Order of two Bloch levels at X in a tetragonal lattice with space group P4/mnc

A particle in the infinite continuum has H = −∇² + V, with

V = 0.3 C₁ + 0.2 C₂
C₁ = cos x cos z + cos y cos z
C₂ = sin 2x sin y − sin x sin 2y

The coordinates are the phases bᵢ·r of the cell's reciprocal basis, so ∇² = ∂x² + ∂y² + 0.75∂z², with energies in units of ħ²b₁²/2m. Reciprocal vectors G = (h, j, l) have integer entries, and |G|² = h² + j² + 0.75l².

At Bloch vector k = (1/2, 0, 0), sector A is even under (x, y, z) → (−x, −y, −z), and odd under (x, y, −z). Sector B is odd under (−x + π, y + π, z + π) and (−x + π, y + π, −z + π). Bound their lowest levels, E_A and E_B, and Δ = E_B − E_A.

Bounds and percentage ranges are rounded outwards (lower limits down, upper ones up), and each term in a sum's upper bound is rounded up. Percentages, and bounds on Δ for this V, come from the printed numbers.

Term by term V ≥ −(0.3×2 + 0.2×2) = −1, and subdividing the cell proves V ≥ v = −0.601.

Sector A has symmetrized waves of kinetic energy 1, 2, 2, …, of which 13 are needed.

function | kinetic energy t | mean square
f₁ = sin(x/2) sin z | 1 | 1/4
f₂ = sin(x/2) sin 2z | 3.25 | 1/4
f₃ = sin(3x/2 + y) sin z | 4 | 1/4
f₄ = sin(3x/2 − y) sin z | 4 | 1/4
f₅ = sin(x/2 + y) sin 2z | 4.25 | 1/4
f₆ = sin(x/2 − y) sin 2z | 4.25 | 1/4
f₇ = sin(x/2 + 2y) sin z | 5 | 1/4
f₈ = sin(x/2 − 2y) sin z | 5 | 1/4
f₉ = sin(3x/2) sin 2z | 5.25 | 1/4
f₁₀ = sin(3x/2 + 2y) sin z | 7 | 1/4
f₁₁ = sin(3x/2 − 2y) sin z | 7 | 1/4
f₁₂ = sin(5x/2 + y) sin z | 8 | 1/4
f₁₃ = sin(5x/2 − y) sin z | 8 | 1/4

C₁f₁ = −(1/4) f₂ + (1/4) f₅ + (1/4) f₆ + (1/4) f₉
C₂f₁ = (1/4) f₃ − (1/4) f₄ − (1/4) f₇ + (1/4) f₈ + (1/4) f₁₀ − (1/4) f₁₁ − (1/4) f₁₂ + (1/4) f₁₃
Vf₁ = −0.075 f₂ + 0.05 f₃ − 0.05 f₄ + 0.075 f₅ + 0.075 f₆ − 0.05 f₇ + 0.05 f₈ + 0.075 f₉ + 0.05 f₁₀ − 0.05 f₁₁ − 0.05 f₁₂ + 0.05 f₁₃

So f₁ has energy θ = 1, and squared couplings (after normalization) w₂ = 0.075² = 0.005625, w₃ = 0.05² = 0.0025, w₄ = 0.05² = 0.0025, w₅ = 0.075² = 0.005625, w₆ = 0.075² = 0.005625, w₇ = 0.05² = 0.0025, w₈ = 0.05² = 0.0025, w₉ = 0.075² = 0.005625, w₁₀ = 0.05² = 0.0025, w₁₁ = 0.05² = 0.0025, w₁₂ = 0.05² = 0.0025 and w₁₃ = 0.05² = 0.0025. W = V − v is nonnegative with mean 0.601 in f₁, so Cauchy–Schwarz gives W ≥ |Wf₁⟩⟨Wf₁|/⟨f₁, Wf₁⟩ (Aronszajn). This rank-one term lifts the lowest level of −∇² + v from 0.399 to at least E, for any E between that and the next level, 1.399, at which Σ w/(t + v − E) ≤ 0.601²/(E − 0.399) − 0.601. At E = 0.985 the left side is 0.005625/1.664 + 0.005/2.414 + 0.01125/2.664 + 0.005/3.414 + 0.005625/3.664 + 0.005/5.414 + 0.005/6.414 ≤ 0.0034 + 0.0021 + 0.0043 + 0.0015 + 0.0016 + 0.0010 + 0.0008 = 0.0147 and the right is at least 0.0153, so E_A ≥ 0.985. V averages 0 in f₂, so f₁ + u f₂ has energy (1 − 0.15 u + 3.25 u²)/(1 + u²), and u = 0.033 gives E_A ≤ 0.998.

Sector B starts at t = 0.25, 1, 1.25, …, of which 13 are needed.

function | t | mean square
g₁ = cos(x/2) − sin(x/2) | 0.25 | 1
g₂ = cos(x/2) cos z + sin(x/2) cos z | 1 | 1/2
g₃ = cos(x/2 + y) cos z − sin(x/2 − y) cos z | 2 | 1/2
g₄ = sin(x/2 + y) cos z − cos(x/2 − y) cos z | 2 | 1/2
g₅ = cos(3x/2) cos z − sin(3x/2) cos z | 3 | 1/2
g₆ = cos(3x/2 + y) − sin(3x/2 − y) | 3.25 | 1
g₇ = sin(3x/2 + y) − cos(3x/2 − y) | 3.25 | 1
g₈ = cos(x/2 + 2y) − sin(x/2 − 2y) | 4.25 | 1
g₉ = sin(x/2 + 2y) − cos(x/2 − 2y) | 4.25 | 1
g₁₀ = cos(3x/2 + 2y) + sin(3x/2 − 2y) | 6.25 | 1
g₁₁ = sin(3x/2 + 2y) + cos(3x/2 − 2y) | 6.25 | 1
g₁₂ = cos(5x/2 + y) + sin(5x/2 − y) | 7.25 | 1
g₁₃ = sin(5x/2 + y) + cos(5x/2 − y) | 7.25 | 1

C₁g₁ = (1/2) g₂ + (1/2) g₃ − (1/2) g₄ + (1/2) g₅
C₂g₁ = −(1/4) g₆ − (1/4) g₇ + (1/4) g₈ + (1/4) g₉ + (1/4) g₁₀ − (1/4) g₁₁ − (1/4) g₁₂ + (1/4) g₁₃
Vg₁ = 0.15 g₂ + 0.15 g₃ − 0.15 g₄ + 0.15 g₅ − 0.05 g₆ − 0.05 g₇ + 0.05 g₈ + 0.05 g₉ + 0.05 g₁₀ − 0.05 g₁₁ − 0.05 g₁₂ + 0.05 g₁₃

Here θ = 0.25, and w₂ = 0.15²/2 = 0.01125, w₃ = 0.15²/2 = 0.01125, w₄ = 0.15²/2 = 0.01125, w₅ = 0.15²/2 = 0.01125, w₆ = 0.05² = 0.0025, w₇ = 0.05² = 0.0025, w₈ = 0.05² = 0.0025, w₉ = 0.05² = 0.0025, w₁₀ = 0.05² = 0.0025, w₁₁ = 0.05² = 0.0025, w₁₂ = 0.05² = 0.0025 and w₁₃ = 0.05² = 0.0025. Now W has mean 0.601, and E = 0.179 lies between −0.351 and 0.399. The sum is 0.01125/0.22 + 0.0225/1.22 + 0.01125/2.22 + 0.005/2.47 + 0.005/3.47 + 0.005/5.47 + 0.005/6.47 ≤ 0.0512 + 0.0185 + 0.0051 + 0.0021 + 0.0015 + 0.0010 + 0.0008 = 0.0802, against 0.601²/0.53 − 0.601 ≥ 0.0805, so E_B ≥ 0.179. V averages 0 in g₂, so g₁ + u g₂ has energy (0.25 + 0.15 u + 0.5 u²)/(1 + 0.5 u²), and u = −0.2 gives E_B ≤ 0.236.

So far −0.819 ≤ Δ ≤ −0.749, which already puts B lower. Now let P project on a sector's n functions of least kinetic energy, listed above or not. Ritz's upper bound ignores the rest. Schur's lower bound keeps the couplings to them, but lowers V to −0.601 among them. Aronszajn's lowers W = V + 0.601 ≥ 0 to WP(PWP)⁻¹PW, and also bounds the second level, which Temple's inequality needs.

sector | n | Ritz (upper) | Schur | Aronszajn | Temple | (upper − best lower)/splitting | time
A | 1 | 1.000 | 0.985 | 0.985 | 0.893 | 1.9% | 5 ms
A | 3 | 1.000 | 0.985 | 0.985 | 0.954 | 1.9% | 5 ms
A | 7 | 0.9959 | 0.9868 | 0.9870 | 0.9618 | 1.1% | 4 ms
A | 18 | 0.98898 | 0.98818 | 0.98818 | 0.98359 | 0.10% | 7 ms
A | 40 | 0.9882508 | 0.9882479 | 0.9882479 | 0.9882131 | 0.00037% | 10 ms
B | 1 | 0.250 | 0.171 | 0.179 | −0.063 | 9.2% | 4 ms
B | 4 | 0.235 | 0.205 | 0.207 | 0.155 | 3.6% | 5 ms
B | 11 | 0.2163 | 0.2129 | 0.2129 | 0.1944 | 0.44% | 6 ms
B | 25 | 0.21407 | 0.21326 | 0.21327 | 0.20679 | 0.10% | 9 ms
B | 57 | 0.2133390 | 0.2133341 | 0.2133342 | 0.2132568 | 0.00062% | 15 ms

Hence −0.7749166 ≤ Δ ≤ −0.7749089, and B is lower. Among all the levels at this k (uncertified), E_A is shared by bands 5 and 6 and E_B is shared by bands 1 and 2.

First-order perturbation theory gives Δ = −0.75. Second order gives 1 − 0.005625/2.25 − 0.005/3 − 0.01125/3.25 − 0.005/4 − 0.005625/4.25 − 0.005/6 − 0.005/7 ≈ 0.9882506 for A, which is inside the certified interval. For B it gives 0.25 − 0.01125/0.75 − 0.0225/1.75 − 0.01125/2.75 − 0.005/3 − 0.005/4 − 0.005/6 − 0.005/7 ≈ 0.2135877, which is provably too high, by 0.032% to 0.033% of |Δ|.

By Hellmann–Feynman, ⟨C⟩ is a level's slope in that term's amplitude. Every term has mean 0 in f₁ and g₁. The means in the converged states are uncertified, and the last column is proved.

term | mean in state A | in state B | Δ without the term
C₁ | −0.05 | −0.22 | [−0.751, −0.749]
C₂ | −0.04 | −0.04 | [−0.776, −0.775]